Gap of an XYZ ferromagnet at its factorizing field on the star lattice 3.12.12

Spins ½ sit on the star lattice 3.12.12 (each site has 2 triangle bonds and 1 linking bond). H sums a term h over the bonds: P + 2Q on triangle bonds and 2P + 4Q on linking bonds, where P projects on |↑↑⟩ − 3|↓↓⟩ and Q on the singlet. Bound the least nonzero level Δ in the limit of large tori.

All bounds are rounded outwards (lower ones down, upper ones up). The percentage width comes from the printed bounds.

In Pauli matrices, h = 3/4 − (13/20)XX′ − (7/20)YY′ − (1/4)ZZ′ − (1/5)(Z + Z′) on triangle bonds and h = 3/2 − (13/10)XX′ − (7/10)YY′ − (1/2)ZZ′ − (2/5)(Z + Z′) on linking bonds. The two uniform products of |↑⟩ ± (√3/3)|↓⟩ have zero energy, and overlap by 1/2 per site.

Upper bounds. Call one ground state's spin 0 and the orthogonal spin 1. Then h on triangle bonds gives 01 the energy 13/10 and 11 the energy 2/5, with amplitude −7/10 for 01 ↔ 10 and −√3/5 for 01 ↔ 11; h on linking bonds gives 01 the energy 13/5 and 11 the energy 4/5, with amplitude −7/5 for 01 ↔ 10 and −2√3/5 for 01 ↔ 11. Waves of a few flips become orthogonal to both ground states on large tori. One flip spread evenly over all sites costs 2 × 3/5 + 1 × 6/5 = 12/5. The normalized uniform waves of one flip, two on triangle bonds and two on linking bonds have the matrix [[12/5,−2√3/5,−2√6/5], [−2√3/5,34/5,0], [−2√6/5,0,6]], whose lowest level gives Δ ≤ 2.06. Bloch waves of all configurations within 1, 2, 3, 4 moves of one flip (15, 41, 125, 389 per cell, 0.1 s) give 2.06, 1.96, 1.92, 1.91, and 80.3% of the best one's weight is on single flips. Allowing up to 5 moves gains nothing in the first 3 digits.

Lower bounds come from H² ≥ γH. In H², products of disjoint bonds are ≥ 0, and adjacent ones obey {h,h′} ≥ −c(h + h′), with c set by the worse parity sector of three spins:
linking then triangle, on ↓↑↑, ↑↓↑, ↑↑↓, ↓↓↓: h + h′ = [[21,−20,0,−3], [−20,30,−10,0], [0,−10,12,−6], [−3,0,−6,27]]/10, {h,h′} = [[20,−110,109,−57], [−110,200,−110,60], [109,−110,20,−57], [−57,60,−57,162]]/50, c = 1.1461 ≤ 1.147
triangle then triangle, on ↓↑↑, ↑↓↑, ↑↑↓, ↓↓↓: h + h′ = [[11,−10,0,−3], [−10,20,−10,0], [0,−10,11,−3], [−3,0,−3,18]]/10, {h,h′} = [[20,−110,109,−57], [−110,200,−110,60], [109,−110,20,−57], [−57,60,−57,162]]/100, c = 89/110
Also h ≤ h² ≤ 2h on triangle bonds and 2h ≤ h² ≤ 4h on linking bonds. So the weakest bonds, the triangle ones, are left with γ = 1 − 2 × 89/110 − 2 × 1.147 ≈ −2.9, which proves nothing.

Knabe's argument squares the star of bonds at each site, which counts each adjacent pair once and each h² twice. The star of 3 has gap ≥ 0.771. Then the weakest bonds, the linking ones, are left with γ = 0.771 + 0.771 − 4 ≈ −2.5, which proves nothing.
The triangles of bonds have gap 6/5. Square each instead, correct the count of h², and pay c for the adjacent pairs left over. Then the weakest bonds, the linking ones, are left with γ = 2 − 4 × 1.147 ≈ −2.6, which proves nothing.

A semidefinite program instead splits H² − γH, sharing out its nearby products and each P and Q among clusters so that every cluster's operator is ≥ 0:
clusters added | shapes so far | unknown weights | Δ ≥ | seconds
three connected sites | 2 | 6 | 0.0445 | 0.03
a site with its neighbours and all their mutual bonds | 3 | 16 | 0.458 | 0.04
all connected sets of 4 | 5 | 28 | 0.474 | 0.07
all connected sets of 5 | 8 | 69 | 0.615 | 0.1
Without the products of disjoint bonds, the last row would give 0.413.

So 0.615 ≤ Δ ≤ 1.91, a width of 68% of the upper bound.